Casimir inequalities for the spin-1 Heisenberg J₁–J₃ chain

Each site n ∈ ℤ has a spin Sₙ of length 1 (ħ = 1), and

H = Σₙ [2 Sₙ·Sₙ₊₁ + Sₙ·Sₙ₊₃].

Bound the ground-state energy per site, e, in exact rationals by adding angular momenta.

Bounds and percentage ranges are rounded outwards (lower ends down, upper ends up). The gap and percentages come from the printed bounds.

Averaged over n, let x = ⟨Sₙ·Sₙ₊₁⟩ and y = ⟨Sₙ·Sₙ₊₃⟩, so that e = 2x + y. A block here is two groups of spins, with one coupling inside each and one between them. The pairs in a group of total length A add up to [A(A + 1) − Σs(s + 1)]/2, and groups of lengths A ≥ B have a scalar product in [−B(A + 1), AB]. A block's lowest level is a linear inequality on the means, and a linear program combines these.

Single bonds give x ≥ −2 and y ≥ −2, so e ≥ −4 − 2 = −6.

Blocks of three spins:
- S₂·(S₁ + S₃) ≥ −1×(2 + 1), so x ≥ −3/2 (the last optimum had −2).
- S₁·(S₂ + S₄) ≥ −1×(2 + 1), so x + y ≥ −3 (was −4).
Then e = x + (x + y) ≥ −3/2 − 3 = −9/2 = −4.5. An optimal point is x = −3/2, y = −3/2.

Blocks of four spins:
- S₂·(S₁ + S₃ + S₅) ≥ −1×(3 + 1), so 2x + y ≥ −4 (was −9/2).
Then e = (2x + y) ≥ −4. An optimal point is x = −4/3, y = −4/3. Such blocks of five or six gain nothing in x and y alone.

All two-group blocks of up to six among seven consecutive spins, with 6 unknowns, stay at −4.

From above, take products of blocks in which two groups at full length are coupled to their least total spin. The projection theorem gives the moments, and a bond between blocks has their product. Periods of 1, 2, 3, 4 and 6 sites were searched.
- Single spins, repeated every two sites: point S₁ up and S₂ down. Then x = −1 and y = −1, so e ≤ −3.
- Pairs: nothing lower was found.
- Up to four spins: nothing lower was found.

Numerically, weighted clusters of 8 spins certify e ≥ −3.804 (2 s), and a matrix-product state of bond dimension 32 certifies e ≤ −3.641 (1 s). The gap between the rational bounds −4 and −3 is 1.00, about 27% of |e| ≈ 3.641. By the numerical bounds, the rational lower bound's own error is 19 to 36% of that gap.

The matrix-product state has x = −1.316 and y = −1.010 (uncertified).

With coupling J on the y bonds, e = 2x + Jy. Other blocks then matter too:
- S₄·(S₁ + S₃ + S₅ + S₇) ≥ −1×(4 + 1), so x + y ≥ −5/2.
- S₄·(S₁ + S₇) ≥ −1×(2 + 1), so y ≥ −3/2.

J | optimal x, y | e ≥
0 to 2 | −3/2, −1 | −3 − J
2 to 8 | −1, −3/2 | −2 − (3/2)J